From DQG towards DQG+T1+T2, one inequality at a time: ammonia oxide (H₃NO), (8e, 8o)

The model geometry is C3v, with these bond lengths in Å: N–O 1.31; each N–H 1.05. Angle: H1–N–H2 103°. H is the Coulomb Hamiltonian of 8 electrons in the 8 natural orbitals of a ¹A′ CASSCF/def2-SVP solution, with 5 inner orbitals (4 a′, 1 a″) kept full. This finite model is defined by its integrals in double precision, and its lower bounds say nothing about the continuum.

Orbitals (Cs labels; main atomic weights):
1 (a′): σ(N–O, N–H); N 2s 56%, H 1s 31%
2 (a′): σ(N–H1); N 2p 61%, H1 1s 25%
3 (a″): σ(N–H2, N–H3); N 2p 61%, H2/H3 1s 38%
4 (a′): σ(N–O); N 2p 48%, O 2p 42%
5 (a′): σ*(N–O); O 2p 46%, N 2p 25%, non-valence 10%
6 (a′): σ*(N–H1); H1 1s 37%, N 2p 32%, non-valence 10%
7 (a″): σ*(N–H2, N–H3); H2/H3 1s 56%, N 2p 32%, non-valence 10%
8 (a′): σ*(N–H); H 1s 55%, N 2s 26%

The determinant Φ with occupations |22220000⟩ lies at −130.8317 hartree. E is H's lowest singlet eigenvalue, in millihartree (mEh) from there, and −E will be called the correlation energy. Starting from the DQG lower bound, how much does each short violated inequality of type T1 or T2 buy?

Energy bounds are rounded outwards (lower ones down, upper ones up). The gaps and percentages that follow come from the printed numbers.

⟨H⟩ is linear in the one- and two-electron density matrices (the moments), so its minimum under conditions that every state obeys is a lower bound, here certified in interval arithmetic. The minimizing moments are called the optimum. With annihilators a, occupations n = a†a and their total N, ⟨B†B⟩ ≥ 0 for any linear combination B of monomials aa (D), a†a† (Q) or a†a (G). For aaa (T1) or a†aa (T2), the three-electron terms cancel in ⟨B†B + BB†⟩ ≥ 0. The moments are spin-invariant, and obey the sum rules ⟨X(N − 8)⟩ = ⟨XS_z⟩ = 0 for X = 1 or a†a.

Full CI (924 ¹A′ functions) gives a state Ψ with the leading weights |22220000⟩ 0.953, |22202000⟩ 0.0077, |20220200⟩ 0.0048, |22020020⟩ 0.0048, |21120110⟩ 0.0046, |11220101⟩ 0.0041 and occupations 1.983, 1.974, 1.974, 1.973, 0.025, 0.025, 0.025, 0.021. Ψ proves E ≤ −115.380 and is numerically exact, so a lower bound's gap to that is its own slack. DQG gives E ≥ −129.54, a gap of 12% of the correlation energy, and DQG+T1+T2 gives E ≥ −115.738 (0.31%, in 9.8 s). Each step below finds a few monomials that expose a violation in the last optimum, imposes the condition on all their combinations (a small block of its matrix), and minimizes again. Progress is given as a share of the way from DQG to DQG+T1+T2. Moments are uncertified, and those of the DQG optimum include the occupations 1.976, 1.971, 1.971, 1.972, 0.028, 0.029, 0.029, 0.025.

Step 1. The optimum violates T1 on orbitals 1 [σ(N–O, N–H)], 4 [σ(N–O)], 5 [σ*(N–O)] and 8 [σ*(N–H)]. Take B₁ = a₄↑a₁↓a₁↑ and B₂ = a₈↓a₅↑a₄↑ (braces are anticommutators).
rounded mean of | Ψ | DQG
{B₁†, B₁} = n₁↑n₁↓n₄↑ + (1−n₁↑)(1−n₁↓)(1−n₄↑) = 1 − n₁↑ − n₁↓ − n₄↑ + n₁↑n₁↓ + n₁↑n₄↑ + n₁↓n₄↑ | 0.9734 | 0.9829
{B₂†, B₂} = n₄↑n₅↑n₈↓ + (1−n₄↑)(1−n₅↑)(1−n₈↓) | 0.0015 | −0.0005
{B₁†, B₂} = [n₄↑ + (1−n₄↑)]a†₁↑a†₁↓a₈↓a₅↑ = a†₁↑a†₁↓a₈↓a₅↑ | −0.0032 | 0.0369
The last column's −0.0005 for B₂ is already impossible, and the cross term makes it worse. For B = B₁ − 16B₂, ⟨B†B + BB†⟩ = 0.9829 − 256×0.0005 − 32×0.0369 = −0.3259, against 1.4598 in Ψ. Then E ≥ −129.39, up by 0.15, and 1.1% of the way.

Step 2. The optimum violates T1 on orbitals 1 [σ(N–O, N–H)], 4 [σ(N–O)], 5 [σ*(N–O)] and 8 [σ*(N–H)]. Take B₁ = a₈↓a₈↑a₅↑ and B₂ = a₅↑a₄↑a₁↓.
rounded mean of | Ψ | after step 1
{B₁†, B₁} = n₅↑n₈↑n₈↓ + (1−n₅↑)(1−n₈↑)(1−n₈↓) = 1 − n₅↑ − n₈↑ − n₈↓ + n₅↑n₈↑ + n₅↑n₈↓ + n₈↑n₈↓ | 0.9711 | 0.9812
{B₂†, B₂} = n₁↓n₄↑n₅↑ + (1−n₁↓)(1−n₄↑)(1−n₅↑) | 0.0018 | −0.0001
{B₁†, B₂} = [n₅↑ + (1−n₅↑)]a†₈↑a†₈↓a₄↑a₁↓ = a†₈↑a†₈↓a₄↑a₁↓ | 0.0220 | 0.0423
The last column's −0.0001 for B₂ is already impossible, and the cross term makes it worse. For B = B₁ − 15B₂, ⟨B†B + BB†⟩ = 0.9812 − 225×0.0001 − 30×0.0423 = −0.3103, against 0.7161 in Ψ. Then E ≥ −129.21, up by 0.18, and 2.4% of the way.

Step 3. The optimum violates T2 on orbitals 1 [σ(N–O, N–H)], 4 [σ(N–O)], 5 [σ*(N–O)] and 8 [σ*(N–H)]. Take B₁ = a†₈↓a₄↑a₁↑, B₂ = a†₁↓a₈↑a₁↑ and B₃ = a†₁↓a₅↑a₄↑.
rounded mean of | Ψ | after step 2
{B₁†, B₁} = n₁↑n₄↑(1−n₈↓) + (1−n₁↑)(1−n₄↑)n₈↓ = n₈↓ + n₁↑n₄↑ − n₁↑n₈↓ − n₄↑n₈↓ | 0.9721 | 0.9791
{B₂†, B₂} = n₁↑(1−n₁↓)n₈↑ + (1−n₁↑)n₁↓(1−n₈↑) | 0.0040 | 0.0012
{B₃†, B₃} = (1−n₁↓)n₄↑n₅↑ + n₁↓(1−n₄↑)(1−n₅↑) | 0.0021 | 0.0005
{B₁†, B₂} = [n₁↑ + (1−n₁↑)]a†₁↓a†₄↑a₈↓a₈↑ = a†₁↓a†₄↑a₈↓a₈↑ | 0.0220 | 0.0381
{B₁†, B₃} = [n₄↑ + (1−n₄↑)]a†₁↑a†₁↓a₈↓a₅↑ = a†₁↑a†₁↓a₈↓a₅↑ | −0.0032 | 0.0334
{B₂†, B₃} = [(1−n₁↓) + n₁↓]a†₁↑a†₈↑a₅↑a₄↑ = a†₁↑a†₈↑a₅↑a₄↑ | −0.0006 | −0.0009
For B = B₁ − 8B₂ − 9B₃, the last column gives ⟨B†B + BB†⟩ = 0.9791 + 64×0.0012 + 81×0.0005 − 16×0.0381 − 18×0.0334 − 144×0.0009 = −0.2440, against 1.0174 in Ψ. Then E ≥ −128.83, up by 0.38, and 5.1% of the way.

Step 4. The optimum violates T1 on orbitals 2 [σ(N–H1)], 6 [σ*(N–H1)] and 8 [σ*(N–H)]. Take B₁ = a₈↓a₈↑a₆↑ and B₂ = a₆↑a₂↓a₂↑.
rounded mean of | Ψ | after step 3
{B₁†, B₁} = n₆↑n₈↑n₈↓ + (1−n₆↑)(1−n₈↑)(1−n₈↓) = 1 − n₆↑ − n₈↑ − n₈↓ + n₆↑n₈↑ + n₆↑n₈↓ + n₈↑n₈↓ | 0.9736 | 0.9774
{B₂†, B₂} = n₂↑n₂↓n₆↑ + (1−n₂↑)(1−n₂↓)(1−n₆↑) | 0.0018 | 0.0005
{B₁†, B₂} = [n₆↑ + (1−n₆↑)]a†₈↑a†₈↓a₂↓a₂↑ = a†₈↑a†₈↓a₂↓a₂↑ | −0.0274 | −0.0348
In the last column the cross term's size exceeds the Cauchy–Schwarz limit √(0.9774×0.0005) = 0.0221. For B = B₁ + 19B₂, ⟨B†B + BB†⟩ = 0.9774 + 361×0.0005 − 38×0.0348 = −0.1645, against 0.5822 in Ψ. Then E ≥ −128.81, up by 0.02, and 5.3% of the way.

Step 5. The optimum violates T1 on orbitals 3 [σ(N–H2, N–H3)], 7 [σ*(N–H2, N–H3)] and 8 [σ*(N–H)]. Take B₁ = a₈↓a₈↑a₇↑ and B₂ = a₇↑a₃↓a₃↑.
rounded mean of | Ψ | after step 4
{B₁†, B₁} = n₇↑n₈↑n₈↓ + (1−n₇↑)(1−n₈↑)(1−n₈↓) = 1 − n₇↑ − n₈↑ − n₈↓ + n₇↑n₈↑ + n₇↑n₈↓ + n₈↑n₈↓ | 0.9736 | 0.9774
{B₂†, B₂} = n₃↑n₃↓n₇↑ + (1−n₃↑)(1−n₃↓)(1−n₇↑) | 0.0018 | 0.0003
{B₁†, B₂} = [n₇↑ + (1−n₇↑)]a†₈↑a†₈↓a₃↓a₃↑ = a†₈↑a†₈↓a₃↓a₃↑ | −0.0274 | −0.0350
In the last column the cross term's size exceeds the Cauchy–Schwarz limit √(0.9774×0.0003) = 0.0171. For B = B₁ + 19B₂, ⟨B†B + BB†⟩ = 0.9774 + 361×0.0003 − 38×0.0350 = −0.2443, against 0.5822 in Ψ. Then E ≥ −128.79, up by 0.02, and 5.4% of the way.

Step 6. The optimum violates T1 on orbitals 1 [σ(N–O, N–H)], 2 [σ(N–H1)], 3 [σ(N–H2, N–H3)], 5 [σ*(N–O)], 6 [σ*(N–H1)] and 8 [σ*(N–H)]. Take B₁ = a₅↓a₃↑a₂↑, B₂ = a₆↓a₃↑a₁↑ and B₃ = a₈↓a₃↑a₂↑.
rounded mean of | Ψ | after step 5
{B₁†, B₁} = n₂↑n₃↑n₅↓ + (1−n₂↑)(1−n₃↑)(1−n₅↓) = 1 − n₂↑ − n₃↑ − n₅↓ + n₂↑n₃↑ + n₂↑n₅↓ + n₃↑n₅↓ | 0.0111 | 0.0101
{B₂†, B₂} = n₁↑n₃↑n₆↓ + (1−n₁↑)(1−n₃↑)(1−n₆↓) | 0.0086 | 0.0080
{B₃†, B₃} = n₂↑n₃↑n₈↓ + (1−n₂↑)(1−n₃↑)(1−n₈↓) | 0.0054 | 0.0028
{B₁†, B₂} = [n₃↑ + (1−n₃↑)]a†₂↑a†₅↓a₆↓a₁↑ = a†₂↑a†₅↓a₆↓a₁↑ | −0.0010 | −0.0019
{B₁†, B₃} = [n₂↑n₃↑ − (1−n₂↑)(1−n₃↑)]a†₅↓a₈↓ = −(1 − n₂↑ − n₃↑)a†₅↓a₈↓ | −0.0003 | −0.0042
{B₂†, B₃} = [n₃↑ + (1−n₃↑)]a†₁↑a†₆↓a₈↓a₂↑ = a†₁↑a†₆↓a₈↓a₂↑ | −0.0033 | −0.0040
For B = B₁ + B₂ + 2B₃, the last column gives ⟨B†B + BB†⟩ = 0.0101 + 0.0080 + 4×0.0028 − 2×0.0019 − 4×0.0042 − 4×0.0040 = −0.0073, against 0.0249 in Ψ. Then E ≥ −128.77, up by 0.02, and 5.6% of the way.

Step 7. The optimum violates T1 on orbitals 1 [σ(N–O, N–H)], 2 [σ(N–H1)] and 6 [σ*(N–H1)]. Take B₁ = a₂↑a₁↓a₁↑ and B₂ = a₆↓a₆↑a₂↑.
rounded mean of | Ψ | after step 6
{B₁†, B₁} = n₁↑n₁↓n₂↑ + (1−n₁↑)(1−n₁↓)(1−n₂↑) = 1 − n₁↑ − n₁↓ − n₂↑ + n₁↑n₁↓ + n₁↑n₂↑ + n₁↓n₂↑ | 0.9744 | 0.9779
{B₂†, B₂} = n₂↑n₆↑n₆↓ + (1−n₂↑)(1−n₆↑)(1−n₆↓) | 0.0018 | 0.0007
{B₁†, B₂} = [n₂↑ + (1−n₂↑)]a†₁↑a†₁↓a₆↓a₆↑ = a†₁↑a†₁↓a₆↓a₆↑ | −0.0170 | −0.0380
In the last column the cross term's size exceeds the Cauchy–Schwarz limit √(0.9779×0.0007) = 0.0262. For B = B₁ + 18B₂, ⟨B†B + BB†⟩ = 0.9779 + 324×0.0007 − 36×0.0380 = −0.1633, against 0.9456 in Ψ. Then E ≥ −128.76, up by 0.01, and 5.7% of the way.

Step 8. The optimum violates T1 on orbitals 1 [σ(N–O, N–H)], 2 [σ(N–H1)], 4 [σ(N–O)], 5 [σ*(N–O)] and 6 [σ*(N–H1)]. Take B₁ = a₅↓a₅↑a₂↑, B₂ = a₆↑a₅↓a₁↑ and B₃ = a₆↑a₅↓a₄↑.
rounded mean of | Ψ | after step 7
{B₁†, B₁} = n₂↑n₅↑n₅↓ + (1−n₂↑)(1−n₅↑)(1−n₅↓) = 1 − n₂↑ − n₅↑ − n₅↓ + n₂↑n₅↑ + n₂↑n₅↓ + n₅↑n₅↓ | 0.0208 | 0.0203
{B₂†, B₂} = n₁↑n₅↓n₆↑ + (1−n₁↑)(1−n₅↓)(1−n₆↑) | 0.0071 | 0.0058
{B₃†, B₃} = n₄↑n₅↓n₆↑ + (1−n₄↑)(1−n₅↓)(1−n₆↑) | 0.0048 | 0.0039
{B₁†, B₂} = −[n₅↓ + (1−n₅↓)]a†₂↑a†₅↑a₆↑a₁↑ = −a†₂↑a†₅↑a₆↑a₁↑ | 0.0024 | 0.0031
{B₁†, B₃} = −[n₅↓ + (1−n₅↓)]a†₂↑a†₅↑a₆↑a₄↑ = −a†₂↑a†₅↑a₆↑a₄↑ | −0.0067 | −0.0075
{B₂†, B₃} = [n₅↓n₆↑ − (1−n₅↓)(1−n₆↑)]a†₁↑a₄↑ = −(1 − n₅↓ − n₆↑)a†₁↑a₄↑ | 0.0023 | 0.0028
For B = B₁ − B₂ + 2B₃, the last column gives ⟨B†B + BB†⟩ = 0.0203 + 0.0058 + 4×0.0039 − 2×0.0031 − 4×0.0075 − 4×0.0028 = −0.0057, against 0.0063 in Ψ. Then E ≥ −128.68, up by 0.08, and 6.2% of the way.

Some later steps, taken in the same way:
step | type | the block's lowest eigenvalue | E ≥ | of the way | gap over −E
10 | T1 | −0.0012 | −128.54 | 7.2% | 11%
15 | T1 | −0.00055 | −128.32 | 8.8% | 11%
20 | T1 | −0.0013 | −128.05 | 11% | 11%
30 | T1 | −0.00056 | −127.65 | 14% | 11%
40 | T1 | −0.00045 | −127.31 | 16% | 10%

At step 10, withdrawing the block of step 1, 2, 3, 4, 5, 6, 7 or 8 would cost 0.06, 0.13, 0.20, 0.01, 0.03, 0.02, 0.03 or 0.18 mEh. After step 40, the whole matrices still have an eigenvalue of −0.0043 in T1 and −0.0067 in T2.